Concavity in a coupling for Rydberg atoms with blockade on a star with three arms

The bonds ⟨ij⟩ are 1–2, 1–3, 1–4. Each atom is 0 or 1 (excited, at energy δ), and bonded atoms are never both excited. Each allowed flip has amplitude −g. Bound the lowest eigenvalue E(δ) over the whole range given, and at its midpoint the ground-state mean O of dH/dδ, which is the number of excited sites.
  (a) g = 3; −1 ≤ δ ≤ 3
  (b) g = 1; −8 ≤ δ ≤ −4
  (c) g = 1; −5 ≤ δ ≤ 1
  (d) g = 1 on site 1 and 2 elsewhere; −1 ≤ δ ≤ 1

Bounds are rounded outwards (lower ones down, upper ones up). Percentages come from the rounded numbers as printed.

(a) No off-diagonal element is positive, so by Perron–Frobenius some ground state is nonnegative and has every symmetry. Up to the site permutations (2 3 4) and (2 3), the amplitudes (with their weights) are ψ₁ on 0000 (1), ψ₂ on 1000 (1), ψ₃ on 0100 (3), ψ₄ on 0110 (3), ψ₅ on 0111 (1). The weight w counts the configurations that share an amplitude. H is symmetric for the squared norm Σ wψ², and ⟨H⟩ = Σ wψ(Hψ)/Σ wψ². On the amplitudes, H acts as
  (Hψ)₁ = −3ψ₂ − 9ψ₃
  (Hψ)₂ = −3ψ₁ + δψ₂
  (Hψ)₃ = −3ψ₁ + δψ₃ − 6ψ₄
  (Hψ)₄ = −6ψ₃ + 2δψ₄ − 3ψ₅
  (Hψ)₅ = −9ψ₄ + 3δψ₅

For any positive ψ, the lowest level is a weighted average of the entry-by-entry ratios Hψ/ψ, as the overlap of ψ with that nonnegative ground state shows. So the least ratio is a lower bound (Barta). Barta's bound at the two ends:
  at δ = −1, ψ = (35, 11, 38, 44, 52) gives Hψ = (−375, −116, −407, −472, −552) and E ≥ −118/11 ≥ −10.73
  at δ = 3, ψ = (9, 3, 5, 3, 2) gives Hψ = (−54, −18, −30, −18, −9) and E ≥ −6
A minimum of linear functions is concave, so in between E lies above the chord through these bounds: E ≥ −9.5475 + 1.1825δ.

The trial state (8, 3, 6, 5, 4) gives
  E ≤ [−504 − 72 − 972 − 720 − 180 + (9 + 108 + 150 + 48)δ]/(64 + 9 + 108 + 75 + 16) = (−2448 + 315δ)/272,
so −8.365 ≤ E(1) ≤ −7.84. The midpoint's ground state is a trial state at both ends, so E(midpoint ± s) ≤ E(midpoint) ± sO. Thus (−6 + 7.84)/2 ≤ O ≤ (−7.84 + 10.73)/2, or 0.920 ≤ O ≤ 1.445. Numerically (uncertified) E(1) ≈ −7.847 and O ≈ 1.159, so the range is 45% of |O|.

(b) Now
  (Hψ)₁ = −ψ₂ − 3ψ₃
  (Hψ)₂ = −ψ₁ + δψ₂
  (Hψ)₃ = −ψ₁ + δψ₃ − 2ψ₄
  (Hψ)₄ = −2ψ₃ + 2δψ₄ − ψ₅
  (Hψ)₅ = −3ψ₄ + 3δψ₅

Barta's bound at the two ends:
  at δ = −8, ψ = (1, 1, 1, 6, 48) gives Hψ = (−4, −9, −21, −146, −1170) and E ≥ −195/8 ≥ −24.38
  at δ = −4, ψ = (1, 1, 3, 12, 50) gives Hψ = (−10, −5, −37, −152, −636) and E ≥ −12.72
The chord gives E ≥ −1.06 + 2.915δ.

The trial state (0, 0, 0, 2, 13) gives
  E ≤ [−78 − 78 + (24 + 507)δ]/(12 + 169) = (−156 + 531δ)/181,
so −18.550 ≤ E(−6) ≤ −18.46. The ends then give (−12.72 + 18.46)/2 ≤ O ≤ (−18.46 + 24.38)/2, or 2.870 ≤ O ≤ 2.960. Numerically E(−6) ≈ −18.487 and O ≈ 2.923, so the range is 3.1% of |O|.

(c) Now
  (Hψ)₁ = −ψ₂ − 3ψ₃
  (Hψ)₂ = −ψ₁ + δψ₂
  (Hψ)₃ = −ψ₁ + δψ₃ − 2ψ₄
  (Hψ)₄ = −2ψ₃ + 2δψ₄ − ψ₅
  (Hψ)₅ = −3ψ₄ + 3δψ₅

Barta's bound at the two ends:
  at δ = −5, ψ = (1, 1, 2, 9, 46) gives Hψ = (−7, −6, −29, −140, −717) and E ≥ −717/46 ≥ −15.59
  at δ = 1, ψ = (9, 3, 5, 3, 2) gives Hψ = (−18, −6, −10, −6, −3) and E ≥ −2
The chord gives E ≥ −4.265 + 2.265δ.

The trial state (1, 0, 2, 5, 12) gives
  E ≤ [−6 − 66 − 240 − 180 + (12 + 150 + 432)δ]/(1 + 12 + 75 + 144) = (−492 + 594δ)/232,
so −8.795 ≤ E(−2) ≤ −7.24. The ends then give (−2 + 7.24)/3 ≤ O ≤ (−7.24 + 15.59)/3, or 1.746 ≤ O ≤ 2.784. Numerically E(−2) ≈ −7.243 and O ≈ 2.559, so the range is 41% of |O|.

(d) Now
  (Hψ)₁ = −ψ₂ − 6ψ₃
  (Hψ)₂ = −ψ₁ + δψ₂
  (Hψ)₃ = −2ψ₁ + δψ₃ − 4ψ₄
  (Hψ)₄ = −4ψ₃ + 2δψ₄ − 2ψ₅
  (Hψ)₅ = −6ψ₄ + 3δψ₅

Barta's bound at the two ends:
  at δ = −1, ψ = (30, 5, 37, 47, 60) gives Hψ = (−227, −35, −285, −362, −462) and E ≥ −285/37 ≥ −7.71
  at δ = 1, ψ = (41, 8, 31, 24, 19) gives Hψ = (−194, −33, −147, −114, −87) and E ≥ −19/4 = −4.75
The chord gives E ≥ −6.23 + 1.48δ.

The trial state (6, 1, 6, 6, 6) gives
  E ≤ [−222 − 6 − 648 − 648 − 216 + (1 + 108 + 216 + 108)δ]/(36 + 1 + 108 + 108 + 36) = (−1740 + 433δ)/289,
so −6.230 ≤ E(0) ≤ −6.02. The ends then give (−4.75 + 6.02) ≤ O ≤ (−6.02 + 7.71), or 1.270 ≤ O ≤ 1.690. Numerically E(0) ≈ −6.021 and O ≈ 1.482, so the range is 28% of |O|.